Bounds on the lowest ²Σ⁺ and ⁴Σ⁺ levels of Li₂H₂⁵⁺ (line with spacings R, 2R and R, R = 1.25 bohr)

Three electrons move in the continuum around fixed nuclei: Li(1), Li(2), H(1) and H(2) lie on a line in that order, with spacings R, 2R and R, where R = 1.25. In atomic units Ĥ = h₁ + h₂ + h₃ + 1/r₁₂ + 1/r₁₃ + 1/r₂₃, with h = −∇²/2 − 3/r_Li(1) − 3/r_Li(2) − 1/r_H(1) − 1/r_H(2). Energies omit the nuclear repulsion, 1/1.25 + 9/1.25 + 3/2.5 + 2·3/3.75 + 3/5 = 11.4. The point group is C∞v, of whose rotations about the z axis only multiples of 45° are used to sort the states. In each of the sectors ²Σ⁺ (totally symmetric) and ⁴Σ⁺, the levels are E₀ ≤ E₁ ≤ …, with each multiplet counted once. Enclose E₀.

Bounds are rounded outwards (lower ones and ρ down, upper ones up). Percentage gaps come from the printed numbers.

The simplest bound unites the centres. With the hydrogen-like g_A = −∇²/2 − 8/r_A, h = (3/8)g_Li(1) + (3/8)g_Li(2) + (1/8)g_H(1) + (1/8)g_H(2), so dropping the repulsion and filling each g's shells gives at least −72 for doublets (1s² 2s) and −48 for quartets (1s 2s 2p). The states of h below −1.4 are counted by the eigenvalues above 1 of its Birman–Schwinger kernel. Expanding that in 2024 Sturmians, with a bound on the rest, shows that eigenvalue number 32 is at most 0.982, so there are only 31: 11×σ + 6×π + 3×δ + φ. Gaussian orbitals |i⟩ approximate those, and 2×π + 3×σ more allow for correlation. Bounds on their residuals prove h ≥ Σ eᵢ|i⟩⟨i| − 1.4(1 − P), where P projects on all 38. These are the main ones used below, with their radius about the centre of charge, their mean inverse distance from each kind of centre (which shows where they sit) and their e:

orbital | √⟨r²⟩ | ⟨1/r_Li(1)⟩ | ⟨1/r_Li(2)⟩ | ⟨1/r_H(1)⟩ | ⟨1/r_H(2)⟩ | e
1σ | 1.12 | 1.70 | 2.09 | 0.34 | 0.24 | −7.955
2σ | 1.33 | 2.21 | 1.85 | 0.33 | 0.23 | −6.864
1π | 1.53 | 0.86 | 0.92 | 0.32 | 0.23 | −3.781
3σ | 1.75 | 0.48 | 0.76 | 0.78 | 0.44 | −3.442
4σ | 1.9 | 0.84 | 0.83 | 0.37 | 0.26 | −3.100
5σ | 2.4 | 0.67 | 0.66 | 0.76 | 0.57 | −2.953
6σ | 2.6 | 0.67 | 0.58 | 0.50 | 0.47 | −2.685
1δ | 2.2 | 0.53 | 0.56 | 0.30 | 0.23 | −2.286
1φ | 3.2 | 0.35 | 0.37 | 0.27 | 0.21 | −1.528

Without repulsion a configuration has its bare energy, the sum of its e. Bazley's projection restores part of the repulsion: by Cauchy–Schwarz, 1/r₁₂ is at least the operator that is (Q r₁₂ Q)⁻¹ on a set Q of orbital pairs and 0 elsewhere. One use of it is to split Ĥ into pairs, as half the sum of hᵢ + hⱼ + 2/rᵢⱼ. Each term is then above −13.244 (³Σ⁺) as a triplet and −13.691 (¹Σ⁺) as a singlet. That gives (3/4)(−13.244 − 13.691) ≥ −20.202 for doublets, which have on average 3/2 pairs of each kind, and (3/2)(−13.244) ≥ −19.866 for quartets, whose three pairs are all triplets. With the three projected repulsions kept together, a state with an electron outside P is only known to lie above the other two electrons' bound plus that electron's −1.4. That is a ceiling on the bounds, at −14.707 − 1.4 = −16.107 for doublets and −14.021 − 1.4 = −15.421 for quartets. With all pairs in Q, the sectors with the lowest bounds are:

sector | lowest configuration | bare | configurations | E₀ ≥
²Σ⁺ | (1σ)² 2σ | −7.955 − 7.955 − 6.864 = −22.774 | 2189 | −19.508
²Π | (1σ)² 1π | −7.955 − 7.955 − 3.781 = −19.691 | 3086 | −16.984
²Δ | (1σ)² 1δ | −7.955 − 7.955 − 2.286 = −18.196 | 2243 | ceiling
²Φ | (1σ)² 1φ | −7.955 − 7.955 − 1.528 = −17.438 | 1483 | ceiling
⁴Σ⁺ | 1σ 2σ 3σ | −7.955 − 6.864 − 3.442 = −18.261 | 906 | −16.591
⁴Π | 1σ 2σ 1π | −7.955 − 6.864 − 3.781 = −18.600 | 1444 | −16.330
⁴Δ | 1σ 2σ 1δ | −7.955 − 6.864 − 2.286 = −17.105 | 1030 | ceiling
⁴Φ | 1σ 2σ 1φ | −7.955 − 6.864 − 1.528 = −16.347 | 674 | ceiling
⁴Σ⁻ | 1σ (1π)² | −7.955 − 3.781 − 3.781 = −15.517 | 710 | ceiling

The next bare energies in ²Σ⁺ are 1σ (2σ)² at −21.683, (1σ)² 3σ at −19.352 and (1σ)² 4σ at −19.010. The next bare energies in ⁴Σ⁺ are 1σ 2σ 4σ at −17.919, 1σ 2σ 5σ at −17.772 and 1σ 2σ 6σ at −17.504. With Q limited to pairs of the lowest orbitals (37 s in all), the ceiling and the first two levels' bounds are:

orbitals | ²Σ⁺ ceiling | E₀ ≥ | E₁ ≥ | ⁴Σ⁺ ceiling | E₀ ≥ | E₁ ≥
2 | −16.204 | −19.794 | −18.824 | −15.480 | −17.523 | −17.181
4 | −16.198 | −19.786 | −18.823 | −15.480 | −17.523 | −17.181
5 | −16.187 | −19.766 | −18.806 | −15.472 | −17.173 | −17.026
7 | −16.173 | −19.719 | −18.734 | −15.459 | −16.745 | −16.638
12 | −16.170 | −19.695 | −18.704 | −15.454 | −16.636 | −16.152
18 | −16.162 | −19.677 | −18.684 | −15.450 | −16.626 | −16.134
31 | −16.159 | −19.661 | −18.662 | −15.447 | −16.622 | −16.126
34 | −16.128 | −19.609 | −18.612 | −15.432 | −16.604 | −16.098
38 | −16.107 | −19.508 | −18.479 | −15.421 | −16.591 | −16.075

For a normalized ψ of K symmetrized correlated Gaussians, λ = ⟨Ĥ⟩ is an upper bound and r = (Ĥ − λ)ψ is the residual. If λ < ρ ≤ E₁, then (Ĥ − E₀)(Ĥ − ρ) ≥ 0, which gives Temple's E₀ ≥ λ − ‖r‖²/(ρ − λ). Even with half its kinetic energy, h is certified to stay above −14.3. So with T the electrons' kinetic energy and any s > 0, Ĥ + c ≥ (T + s)/2 for c = 42.9 + s/2. Dividing the product by Ĥ + c discounts the residual's short wavelengths, and gives the weighted bound E₀ ≥ λ − μ(ρ + c)/(ρ − λ) for a certified μ ≥ 2⟨r|(T + s)⁻¹|r⟩. Both norms are rounded up far enough to cover the rounding of λ.

²Σ⁺ has ρ = −18.479, s = 10 and c = 47.9:

K | λ | ‖r‖² | μ | Temple's bound | weighted bound | seconds
4 | −18.663 | 60.2 | 0.731 | −345.9 | −135.548 | 0.4
8 | −19.119 | 42.6 | 0.316 | −85.7 | −33.646 | 0.8
16 | −19.250 | 31.2 | 0.121 | −59.8 | −23.868 | 2.0
32 | −19.295 | 18.3 | 0.0381 | −41.8 | −20.669 | 5.0
64 | −19.311 | 10.4 | 0.0102 | −31.9 | −19.672 | 17
128 | −19.3150 | 5.45 | 0.00222 | −25.84 | −19.3932 | 60
256 | −19.3159 | 2.63 | 0.000468 | −22.46 | −19.3324 | 240

In the last row ρ − λ = 0.8369, so the weighted bound subtracts 0.000468·29.421/0.8369 ≤ 0.0165.

⁴Σ⁺ has ρ = −16.075, s = 10 and c = 47.9:

K | λ | ‖r‖² | μ | Temple's bound | weighted bound | seconds
4 | −16.245 | 41.4 | 0.376 | −259.8 | −86.635 | 0.4
8 | −16.423 | 33.6 | 0.169 | −113.0 | −31.879 | 0.8
16 | −16.492 | 24.0 | 0.0883 | −74.1 | −23.231 | 1.7
32 | −16.535 | 15.2 | 0.0324 | −49.6 | −18.777 | 4.8
64 | −16.550 | 9.12 | 0.0107 | −35.8 | −17.267 | 16
128 | −16.554 | 4.75 | 0.00263 | −26.48 | −16.729 | 58
256 | −16.5557 | 2.43 | 0.000567 | −21.62 | −16.5933 | 190

In the last row ρ − λ = 0.4807, so the weighted bound subtracts 0.000567·31.825/0.4807 ≤ 0.0376.

Here are the lower bounds together. In brackets is each one's gap to the best upper bound, relative to the ionization energy (the ion's ground energy, from a separate trial function, less this level's upper bound: −14.641 + 19.315 = 4.674 for ²Σ⁺) and the mean electron repulsion (1.509 for ⁴Σ⁺).

method | ²Σ⁺ | ⁴Σ⁺
united centres | −72 (1127%) | −48 (2084%)
bare | −22.774 (74%) | −18.261 (113%)
pairs | −20.202 (19%) | −19.866 (219%)
Bazley, 38 orbitals | −19.508 (4.1%) | −16.591 (2.3%)
Temple | −22.46 (67%) | −21.62 (336%)
weighted | −19.3324 (0.35%) | −16.5933 (2.5%)
E₀ ∈ | [−19.3324, −19.3159] | [−16.591, −16.5557]

⁴Σ⁺ − ²Σ⁺ is in [2.7249, 2.7767], and the first row whose bound on ⁴Σ⁺ proves that order is "bare". Adding 11.4 for the centres puts ²Σ⁺ above −7.933, at least 3.789 above separated ground-state Li⁺ + Li²⁺ + H⁺ + H⁺ (at most −(3 − 5/16)² − 9/2 ≤ −11.722, by a screened 1s² trial function). Adding 11.4 for the centres puts ⁴Σ⁺ above −5.191, at least 4.309 above separated ground-state Li²⁺ + Li²⁺ + H + H⁺ (−9/2 − 9/2 − 1/2 = −9.5). The lowest doublet is ²Σ⁺, as the same methods give ²Π ≥ −16.984 and at least −16.107 in every other sector. The lowest quartet is ⁴Σ⁺, as the same methods give ⁴Π ≥ −16.330 and at least −15.421 in every other sector. The last trial functions have these means, which are not bounds (Σ runs over the electrons or their pairs, and equivalent centres are averaged):

state | kinetic energy | r₁₂ | Σ1/rᵢⱼ | Σ1/r_Li(1) | Σ1/r_Li(2) | Σ1/r_H(1) | Σ1/r_H(2)
²Σ⁺ | 12.208 | 1.20 | 3.247 | 5.356 | 5.663 | 1.010 | 0.706
⁴Σ⁺ | 10.616 | 2.61 | 1.509 | 4.183 | 4.349 | 1.835 | 1.249